Delsarte–Yudin bounds for 83 particles on the sphere S² with the exponential repulsion exp(−10r)

N = 83 classical particles lie on the unit sphere in ℝ³, and r is the chord between two. The energy E sums exp(−10r) over all 3403 pairs, and E₀ is its minimum.

Bounds are rounded outwards (lower ones down, upper ones up). Gaps come from the printed bounds, and shares of the gap are rounded so that they add up.

Write exp(−10r) as f(t), with t = x·y = 1 − r²/2. The zonal polynomials of S² are P₁ = t, P₂ = (3t² − 1)/2, P₃ = (5t³ − 3t)/2, P₄ = (35t⁴ − 30t² + 3)/8, P₅ = (63t⁵ − 70t³ + 15t)/8, P₆ = (231t⁶ − 315t⁴ + 105t² − 5)/16, P₇ = (429t⁷ − 693t⁵ + 315t³ − 35t)/16, … By the addition theorem, each structure factor S_k = 1 + (2/83) Σ_pairs P_k(t) is a sum of squares. For h = Σ c_k P_k,
E = 3444.5 c₀ − 41.5 h(1) + Σ_pairs (f − h) + 41.5 Σ_(k≥1) c_k S_k,
so E₀ ≥ 3444.5 c₀ − 41.5 h(1) if h ≤ f and c₁, c₂, … ≥ 0.

Where should h touch f? The uniform moments are ⟨t^j⟩ = 0, 1/3, 0, 1/5, 0, 1/7, 0, 1/9, 0, … If S₁ to S_m vanished, a particle's 82 partners would have Σ t^j = 83⟨t^j⟩ − 1 = −1, 80/3, −1, 78/5, −1, 76/7, −1, 74/9, −1, … up to j = m. Rule m, the Gauss or Radau quadrature for these sums, puts w partners at each root t of a polynomial. As f's derivatives are nonnegative, its Hermite interpolant there is an h ≤ f. Each has c_k ≥ 0, and proves E₀ ≥ 41.5 Σ w f. The last column is the rule's own 1 + Σ w P_(m+1)(t), which no real configuration can make negative. The table skips some m, and its entries are calculated from the unrounded t and w.
m | polynomial | t (w) | f(t) | lower bound | S_(m+1)
1 | 82t + 1 | −0.012 (82) | 6.619×10⁻⁷ | 0.002 | −40
2 | (t + 1)(243t − 77) | −1 (20.49), 0.317 (61.51) | 2.061×10⁻⁹, 8.388×10⁻⁶ | 0.02 | −44
3 | 237t² + 6t − 77 | −0.583 (40.97), 0.557 (41.03) | 1.875×10⁻⁸, 8.209×10⁻⁵ | 0.13 | −30
4 | (t + 1)(385t² − 142t − 77) | −1 (9.1), −0.299 (41.97), 0.668 (30.93) | 2.061×10⁻⁹, 9.977×10⁻⁸, 0.0002897 | 0.37 | −32
7 | 2345t⁴ + 140t³ − 1950t² − 60t + 189 | −0.863 (14.21), −0.350 (26.64), 0.319 (26.67), 0.835 (14.48) | 4.132×10⁻⁹, 7.294×10⁻⁸, 8.562×10⁻⁶, 0.003182 | 1.92 | −21
11 | 10857t⁶ + 1386t⁵ − 14175t⁴ − 1260t³ + 4515t² + 210t − 205 | −0.934 (6.94), −0.669 (14.61), −0.257 (18.96), 0.210 (19), 0.624 (14.78), 0.898 (7.7) | 2.874×10⁻⁹, 1.160×10⁻⁸, 1.302×10⁻⁷, 3.466×10⁻⁶, 0.0001721, 0.01104 | 3.635 | −15
15 | degree 8 | −0.964 (3.84), −0.814 (8.47), …, 0.436 (13.03), 0.717 (10.09), 0.913 (6) | 2.473×10⁻⁹, 5.346×10⁻⁹, …, 2.434×10⁻⁵, 0.0005408, 0.01535 | 4.0591 | −1.9
16 | degree 9 | −1 (0.68), −0.937 (4.5), …, 0.440 (12.84), 0.718 (10.01), 0.913 (5.98) | 2.061×10⁻⁹, 2.827×10⁻⁹, …, 2.535×10⁻⁵, 0.0005490, 0.01539 | 4.0616 | 12
At m = 17, the rule has a root outside (−1, 1). Rule 16 has S₁₈ = 12, S₁₉ = −10, S₂₀ = 0.38, S₂₁ = −0.30, S₂₂ = −0.13.

For an explicit h of degree 7, round the nodes to −0.9, −0.9, −0.4, −0.4, 0.3, 0.3, 0.8, 0.8 (doubled where h is tangent). Calculated unrounded and shown to 5 decimals (or to one digit where that would give 0), f's divided differences are
order 0: 3×10⁻⁹, 3×10⁻⁹, 5×10⁻⁸, 5×10⁻⁸, 0.00001, 0.00001, 0.00179, 0.00179
order 1: 2×10⁻⁸, 1×10⁻⁷, 3×10⁻⁷, 0.00001, 0.00006, 0.00357, 0.02833
order 2: 2×10⁻⁷, 4×10⁻⁷, 0.00001, 0.00007, 0.00702, 0.04952
order 3: 6×10⁻⁷, 0.00001, 0.00008, 0.00579, 0.08501
order 4: 0.00001, 0.00006, 0.00475, 0.06602
order 5: 0.00004, 0.00276, 0.05106
order 6: 0.0016, 0.02841
order 7: 0.01577
h = 3×10⁻⁹ + (2×10⁻⁸)(t + 0.9) + (2×10⁻⁷)(t + 0.9)² + (6×10⁻⁷)(t + 0.9)²(t + 0.4) + 0.00001(t + 0.9)²(t + 0.4)² + 0.00004(t + 0.9)²(t + 0.4)²(t − 0.3) + 0.0016(t + 0.9)²(t + 0.4)²(t − 0.3)² + 0.01577(t + 0.9)²(t + 0.4)²(t − 0.3)²(t − 0.8)
= −0.00013 + 0.00012t + 0.00251t² − 0.00026t³ − 0.01461t⁴ − 0.00717t⁵ + 0.02053t⁶ + 0.01577t⁷
= 0.00072 + 0.00215 P₁ + 0.0031 P₂ + 0.0034 P₃ + 0.00306 P₄ + 0.00232 P₅ + 0.00142 P₆ + 0.00059 P₇.
Here f − h = (t + 0.9)²(t + 0.4)²(t − 0.3)²(t − 0.8)² f⁽⁸⁾(ξ)/40320 ≥ 0, h(1) = 0.01676 and E₀ ≥ 1.7.

Rule 16 violates S₁₉ ≥ 0. Linear programs go further, with h ≤ f proved in interval arithmetic.
degree | k > 16 held at S_k ≈ 0 | nearest shells t (w) with w ≥ 0.01, uncertified | lower bound | next S_k ≤ −0.002 (k ≤ 42) | seconds
19 | 19 | 0.442 (12.73), 0.719 (9.98), 0.913 (5.98) | 4.0623 | S₂₀ = −7.4 | 0.1
20 | 19, 20 | 0.446 (12.48), 0.719 (9.93), 0.913 (5.97) | 4.0632 | S₂₁ = −8.4 | 0.1
21 | 19, 20, 21 | 0.464 (10.96), 0.722 (9.71), 0.913 (5.94) | 4.0671 | S₂₂ = −5.3 | 0.1
22 | 19, 20, 21, 22 | 0.484 (8.68), 0.723 (9.56), 0.913 (5.93) | 4.0684 | S₂₃ = −7.6 | 0.2
42 | 19, 20, 21, 22, 23, 24, 25, 26, 27, 31, 32, 36, 37, 38, 39, 40, 41, 42 | 0.674 (5.58), 0.752 (5.14), 0.914 (5.81) | 4.0805 | – | 0.2

The best of 1000 numerical descents has, numerically, the point group C2, 42 kinds of site and the Delaunay coordinations 5 (×14), 6 (×67), 7 (×2), with t from −1 to 0.930. Its verified energy gives 4.0805 ≤ E₀ ≤ 4.1274. Relative to the upper bound, the gap is 100% at degree 1, 100% at 2, 97% at 3, 91% at 4, 53% at 7, 12% at 11, 1.7% at 15, 1.6% at 16, 1.6% at 19, 1.6% at 20, 1.5% at 21, 1.4% at 22 and 1.1% at 42.

Of the remaining gap of 0.0469, Σ (f − h) supplies 54.6% (all shares are uncertified, and from unrounded values). Here the trial's pairs are assigned to the relaxed optimum's nearest shell in t, for the first 7 of 17:
r | partners, relaxed | partners, trial | share of gap
0.415 | 5.81 | 5.9 | 41.9%
0.704 | 5.14 | 5.16 | 2.9%
0.807 | 5.58 | 5.88 | 0.5%
1.042 | 8.69 | 7.93 | 0.1%
1.142 | 3.84 | 3.59 | under 0.1%
1.196 | 1.73 | 3.4 | under 0.1%
1.338 | 9.26 | 6.87 | under 0.1%
The S_k supply 45.4%, with 18.4% from those that the next table leaves out. Forbidding P_k at degree 42 adds the last column to the relative gap. A 0 means zero within the solvers' tolerance.
k | c_k | relaxed S_k | trial S_k | share of gap | loss
1 | 0.00741 | 0 | 1.6×10⁻⁷ | under 0.1% | 99%
2 | 0.0112 | 0 | 0.00011 | 0.1% | 99%
8 | 0.00902 | 0 | 0.0070 | 5.6% | 43%
12 | 0.00206 | 0 | 0.051 | 9.4% | 9.0%
14 | 0.000511 | 0 | 0.063 | 2.9% | 2.3%
15 | 0.000192 | 0 | 0.18 | 3.1% | 0.59%
16 | 0 | 2.9 | 5.3 | 0% | 0
17 | 0 | 11 | 6.4 | 0% | 0
18 | 0 | 0.75 | 0.89 | 0% | 0
19 | 8.49×10⁻⁵ | 0 | 0.78 | 5.9% | 0.26%

No slack term can exceed the gap, so a ground state has every r ≥ 0.21 (by interval bounds on the last f − h; the trial's least is 0.375) and S₁ ≤ 0.0469/(41.5c₁) ≤ 0.16, or |Σx| ≤ 3.7.